Two unequal rooms joined by one door

The hard box 0 < x < 14, 0 < y < 10 has a thin hard wall at x = 8, open for 1 < y < 9. Bound the lowest levels of the continuum −∇².

Bounds, including those on the lowest level's shift, are rounded outwards (lower ones down, upper ones up). Gaps, percentages and the shift come from the printed numbers.

Without the wall, the first levels are 37π²/2450 = 0.1491 and 149π²/4900 = 0.3001. With the door shut, the first is 41π²/1600 = 0.25291. At energy E, the mode sin qy with q = mπ/10 has κ = √(q² − E), and with unit value at the wall and zero at both ends, its slope drops there by D = κ(coth 8κ + coth 6κ).

Weinstein's method lowers the levels by relaxing ψ = 0 on the wall to the single condition ∫gψ dy = 0. Take g = 1 on (0, 0.75), 6 on (0.75, 1), 6 on (9, 9.25) and 1 on (9.25, 10), so that G = ∫g sin qy dy = [1 + 5 cos(3q/4) − 6 cos(q) + 6 cos(9q) − 5 cos(37q/4) − cos(10q)]/q. At E = 0.156:

m | κ | D | G | G²/D ≤
1 | 0.2393824i | −0.05344 | 0.990 | −18.34
3 | 0.85572 | 1.712 | 2.706 | 4.28
5 | 1.5203 | 3.041 | 3.709 | 4.53
7 | 2.1634 | 4.327 | 3.760 | 3.27
9 | 2.7997 | 5.599 | 2.896 | 1.50
11 | 3.433 | 6.866 | 1.414 | 0.30
13 | 4.065 | 8.130 | −0.224 | 0.01
15 | 4.696 | 9.392 | −1.536 | 0.26
17 | 5.326 | 10.65 | −2.162 | 0.44
19 | 5.956 | 11.91 | −1.968 | 0.33

The modes that the table skips have G = 0. The later terms add at most 1.62, for a total of at most −1.8. A negative total means that the constraint removes the one level below E, so λ₁ ≥ 0.156. From above, let ψ solve −∇²ψ = Eψ in each room. Across the door it is piecewise linear, with 0 at the ends and 1 at 1.5, 3 at 5 and 1 at 8.5. Its transform is F = [−2 sin(q) + 10/7 sin(3q/2) + 8/7 sin(5q) + 10/7 sin(17q/2) − 2 sin(9q)]/q². At E = 0.161:

m | κ | D | F | F²D ≤
1 | 0.249608i | −0.09500 | 12.198 | −14.13
3 | 0.8528 | 1.706 | −1.753 | 5.25
5 | 1.5187 | 3.037 | −0.339 | 0.35
7 | 2.162 | 4.324 | −0.998 | 4.31
9 | 2.799 | 5.598 | −0.330 | 0.61
11 | 3.4324 | 6.865 | −0.205 | 0.29
13 | 4.0643 | 8.129 | 0.236 | 0.46
15 | 4.6953 | 9.391 | 0.220 | 0.46
17 | 5.326 | 10.65 | 0.252 | 0.68
19 | 5.956 | 11.91 | 0.039 | 0.02

The modes that the table skips have F = 0. The later terms add at most 0.64, for a total of at most −1.06. This has the sign of ∫|∇ψ|² − Eψ², so λ₁ ≤ 0.161. With several functions of each kind the sums become matrices, whose negative eigenvalues count the levels. The first row below starts afresh, with a constant g on each piece of wall and a single hat function in each door, and later rows subdivide these, most finely near the wall's tips.

functions g, ψ | λ₁ | λ₂ | λ₃ | λ₄ | λ₁'s gap/shift | time
2, 1 | 0.155 to 0.169 | 0.3012 to 0.3042 | 0.466 to 0.549 | 0.5553 to 0.5617 | 15% | 0.1 s
6, 5 | 0.1567 to 0.1598 | 0.3016 to 0.3024 | 0.471 to 0.506 | 0.5563 to 0.5582 | 3.2% | 0.1 s
12, 11 | 0.15715 to 0.15768 | 0.3017 to 0.3019 | 0.4731 to 0.4767 | 0.5565 to 0.5569 | 0.55% | 0.2 s
26, 23 | 0.157264 to 0.157322 | 0.3017 to 0.3018 | 0.4734 to 0.4740 | 0.5565 to 0.5567 | 0.061% | 0.4 s

The shift of λ₁ from the shut room is 0.09558 to 0.09565, and the table divides by the first. That is 92% of what removing the wall would give, with 80% of it open.